Relaxation rate of a birth–death process with cooperatively repressed production

A count n = 0, 1, 2, … rises by one at rate b(n) = 50/(n² + 4) (cooperatively repressed production) and falls by one at rate d(n) = 0.25n + 0.02n(n − 1)(n − 2) (decay + three-body loss). Bound the generator's gap Δ, with no cut-off on n.

Bounds are rounded outwards (lower ones down, upper ones up), and the constant B in Hardy's inequality is rounded up. Percentages come from the printed bounds.

For any observable f, the differences f(n+1) − f(n) decay under a tridiagonal matrix whose row n is −d(n), a(n) = b(n) + d(n+1), −b(n+1). Constants drop out, so its lowest level is Δ. A positive trial vector with successive ratios v(n) gives Chen's Barta-type bound Δ ≥ inf κ(n), κ = a(n) − d(n)/v(n−1) − b(n+1)v(n).
With v = 1, κ = (6n⁶ + 6n⁵ + 67n⁴ + 44n³ + 297n² + 10080n + 5500)/[100(n² + 2n + 5)(n² + 4)], and runs 2.75, 4, 2.774, 1.956, 1.746, 1.924, 2.357, …. Its least value is at n = 4, so Δ ≥ 1.74.

From π(n+1)/π(n) = b(n)/d(n+1), the equilibrium π runs 0.000018, 0.00089, 0.0177, 0.1275, 0.3313, 0.3381, 0.1495, 0.0314, 0.0034, …, with median 5. Hardy's inequality gives Δ ≥ 1/(4B), where B is the largest product of a tail's probability and the resistance Σ1/(πb) between it and the median. From the unrounded π, the largest on each side are 0.4775 × 1.207 for n ≤ 4 and 0.1845 × 1.716 for n ≥ 6. So Δ ≥ 1/(4 × 0.577) ≥ 0.433.

To force κ ≥ x, take p(n) = b(n+1)v(n) from the pivots p(n) = a(n) − x − b(n)d(n)/p(n−1). Long values of b, d and a are shown to five digits, but used unrounded:
n | b | d | a | p at x = 1.94, rounded down | at 1.95, up
0 | 12.5 | 0 | 12.75 | 10.81 | 10.8
1 | 10 | 0.25 | 10.5 | 8.328 | 8.319
2 | 6.25 | 0.5 | 7.12 | 4.804 | 4.795
3 | 50/13 | 0.87 | 1731/325 | 2.689 | 2.679
4 | 2.5 | 1.48 | 4.95 | 1.634 | 1.619
5 | 50/29 | 2.45 | 1631/290 | 1.098 | 1.066
6 | 1.25 | 3.9 | 7.2 | 0.8201 | 0.6769
7 | 50/53 | 5.95 | 9.6634 | 0.8788 | −0.5791
8 | 25/34 | 8.72 | 13.065 | – | –
As p(7) ≥ b(8), continue with v = 1. Then κ(8 + j) − 1.94 ≥ (6j⁶ + 294j⁵ + 5873j⁴ + 60872j³ + 340887j² + 961728j + 1050260)/[100(j² + 16j + 68)(j² + 18j + 85)] ≥ 0, so Δ ≥ 1.94. The pivot −0.5791 shows that a finite block has a level at or below 1.95, so Δ ≤ 1.95.

The same two tests, with x optimized:
pivots kept | tail v | Δ ≥ | Δ ≤ | width over the best upper bound | seconds
1 | 1 | 1.74 | 12.8 | 569% | 0.2
3 | 1 | 1.74 | 6.31 | 235% | 0.2
4 | 1 | 1.74 | 4.04 | 118% | 0.2
6 | 1 | 1.895 | 2.19 | 15% | 0.2
7 | 1 | 1.932 | 1.986 | 2.8% | 0.2
9 | 1 | 1.94244 | 1.94268 | 0.012% | 0.2
10 | 1 | 1.94248 | 1.94250 | 0.0010% | 0.2

So 1.94248 ≤ Δ ≤ 1.94250, a width of 0.0010% of the upper bound. Hardy reaches 22% of that bound, and v = 1 reaches 90%. The test function n has ⟨b⟩/Var n ≈ 2.24/1.15, about 1.00 times that bound (uncertified).